Barta bounds for the 6fσ level of AlH¹³⁺ at R = 1.2

An electron in ℝ³ has H = −½Δ − 13/r_A − 1/r_B in atomic units, with A and B fixed 1.2 apart. With ξ = (r_A+r_B)/1.2 and η = (r_B−r_A)/1.2, 6fσ is f(ξ)g(η), where f has 2 nodes and g has 3 nodes. We enclose its energy E without any integral.

Bounds are rounded outwards (lower ones down, upper ones up). Gaps come from the printed bounds.

For E = −(25/18)p², 2r_Ar_B(H−E) acts on fg as the sum of
X = −(ξ²−1)∂² − 2ξ∂ + p²(ξ²−1) − 16.8ξ and Y = −(1−η²)∂² + 2η∂ + p²(1−η²) − 14.4η.
X's third eigenvalue α and Y's fourth β grow with p and cancel at 6fσ, so α + β ≥ 0 at some p proves E ≥ −(25/18)p². Barta's inequality, applied between the nodes, keeps them within the ranges of Xf/f and Yg/g for trial functions with the right numbers of nodes. These ratios have poles unless Xf and Yg vanish at the nodes.

From below, take p = 1.44, t = (ξ−1)/(ξ+1) in [0,1), and f = (ξ+1)^(4.8334) e^(−1.44ξ)h(t). Then Xf/f has the term (2.88×5.8334 − 16.8)ξ ≥ 0.000192, and the rest is −18.7536 − 23.3618t − [t(1−t)²h″ + (1 + 1.9068t − 8.6668t²)h′]/h. Put h = (t−0.31522)(t−0.59148)exp(∫v dt) with v ≈ 1.2956 − 0.5667t, which makes Xf vanish at 0.31522 and 0.59148. That makes the rest
−15.1862 − 2.3076t + 7.3133t² − 7.0151t³ + 2.1110t⁴ − 0.3212t⁵,
whose turning and end values are −15.1862 at t = 0, −15.4098 at 0.22, −15.1695 at 0.73 and −15.4058 at 1. Adding the ξ term's 0.000192, α ≥ −15.410.
Put g = (η+0.2755)(η−0.4905)(η−0.9046)exp(∫v dη) with v = ℓ + (η+0.2755)(η−0.4905)(η−0.9046)(−0.0209), where ℓ ≈ 1.8149 − 0.1363η + 0.0302η² has the least degree that makes Yg vanish at −0.2755, 0.4905 and 0.9046. Then Yg/g = 2.0736 − 14.4η − 2.0736η² − (1−η²)(3.1470 − 0.3914η + 0.1507η² − 0.0905η³ + 0.0086η⁴ − 0.0022η⁵ + 0.0004η⁶) + 2η(1.8123 − 0.1376η + 0.0536η² − 0.0209η³) − (−16.5579 − 10.3776η + 0.6274η² − 0.2751η³ + 0.1254η⁴), the last bracket coming from differentiating the factor (η+0.2755)(η−0.4905)(η−0.9046). That is
15.4845 − 0.0064η + 0.0202η² + 0.0815η³ − 0.0252η⁴ − 0.0883η⁵ + 0.0082η⁶ − 0.0022η⁷ + 0.0004η⁸,
whose turning and end values are 15.5035 at η = −1, 15.4809 at −0.71, 15.4861 at −0.27, 15.4842 at 0.10, 15.4979 at 0.72 and 15.4728 at 1. So β ≥ 15.472, α + β ≥ 0.062, and E ≥ −(25/18)(1.44)² ≥ −2.880. Here and below, coefficients are shown rounded, but each step and value uses the exact ones.

From above, take p = 1.425, and f = (ξ+1)^(4.8947) e^(−1.425ξ)h(t). Then Xf/f has the term (2.85×5.8947 − 16.8)ξ ≤ −0.000105, and the rest is −18.8446 − 23.9581t − [t(1−t)²h″ + (1 + 2.0894t − 8.7894t²)h′]/h. Put h = (t−0.32661)(t−0.59815)exp(∫v dt) with v ≈ 1.4308 − 0.8040t, which makes Xf vanish at 0.32661 and 0.59815. That makes the rest
−15.5418 − 2.0191t + 8.3742t² − 10.3416t³ + 3.5936t⁴ − 0.6464t⁵,
whose turning and end values are −15.5418 at t = 0, −15.6909 at 0.17, −15.5426 at 0.53 and −16.5812 at 1. Adding the ξ term's −0.000105, α ≤ −15.541.
Put g = (η+0.2753)(η−0.4903)(η−0.9046)exp(∫v dη) with v = ℓ + (η+0.2753)(η−0.4903)(η−0.9046)(−0.0249), where ℓ ≈ 1.8133 − 0.1431η + 0.0408η² has the least degree that makes Yg vanish at −0.2753, 0.4903 and 0.9046. Then Yg/g = 2.0306 − 14.4η − 2.0306η² − (1−η²)(3.1326 − 0.3859η + 0.1949η² − 0.1100η³ + 0.0119η⁴ − 0.0034η⁵ + 0.0006η⁶) + 2η(1.8103 − 0.1445η + 0.0687η² − 0.0249η³) − (−16.5741 − 10.2959η + 0.6205η² − 0.3564η³ + 0.1494η⁴)
= 15.4721 − 0.0975η − 0.0025η² + 0.2179η³ − 0.0162η⁴ − 0.1066η⁵ + 0.0113η⁶ − 0.0034η⁷ + 0.0006η⁸,
whose turning and end values are 15.4550 at η = −1, 15.4550 at −0.997, 15.4975 at −0.40, 15.4449 at 0.43 and 15.4756 at 1. So β ≤ 15.498, α + β ≤ −0.043, and E ≤ −(25/18)(1.425)² ≤ −2.820.

At p = 1.44, α's floor −15.410 becomes −16.27 with the node 0.31522 at 0.30522, −19.65 with the node 0.31522 at 0.32522, −27.17 with the node 0.59148 at 0.58148 and −17.19 with the node 0.59148 at 0.60148. At p = 1.44, β's floor 15.472 becomes 13.59 with the node −0.2755 at −0.3255, 13.21 with the node −0.2755 at −0.2255, 10.18 with the node 0.4905 at 0.4405, 6.73 with the node 0.4905 at 0.5405, −0.59 with the node 0.9046 at 0.8546, −14.51 with the node 0.9046 at 0.9546 and 15.41 without the coefficient −0.0209. Without (ξ+1)^(4.8334), Xf/f would fall like −13.92ξ and give no bound.

Tuning p, the nodes and the polynomials in the two exponents, of the listed degrees in t and η, gives these bounds on E. It starts from a fit to the finite-difference results below. The slack is how far the floors lie under α and β at the true p.
degrees | lower | upper | gap/(−E) | slack under α, β | time
2, 3 | −2.872 | −2.827 | 1.6% | 0.1, 0.02 | 0.1 s
2, 4 | −2.869 | −2.831 | 1.3% | 0.1, 0.004 | 0.2 s
3, 5 | −2.8493 | −2.8421 | 0.25% | 0.01, 0.001 | 0.1 s
3, 6 | −2.8492 | −2.8423 | 0.24% | 0.01, 0.0003 | 0.2 s
4, 7 | −2.84804 | −2.84705 | 0.035% | 0.003, 5×10⁻⁵ | 0.2 s
5, 9 | −2.84755 | −2.84735 | 0.0070% | 0.0004, 2×10⁻⁶ | 0.2 s
6, 11 | −2.847508 | −2.847476 | 0.0011% | 0.0001, <10⁻⁶ | 0.3 s

Finite differences, uncertified, give E ≈ −2.84749 and α = −β ≈ −15.48, with f vanishing at t ≈ 0.321 and 0.595 and g vanishing at η ≈ −0.275, 0.490 and 0.905.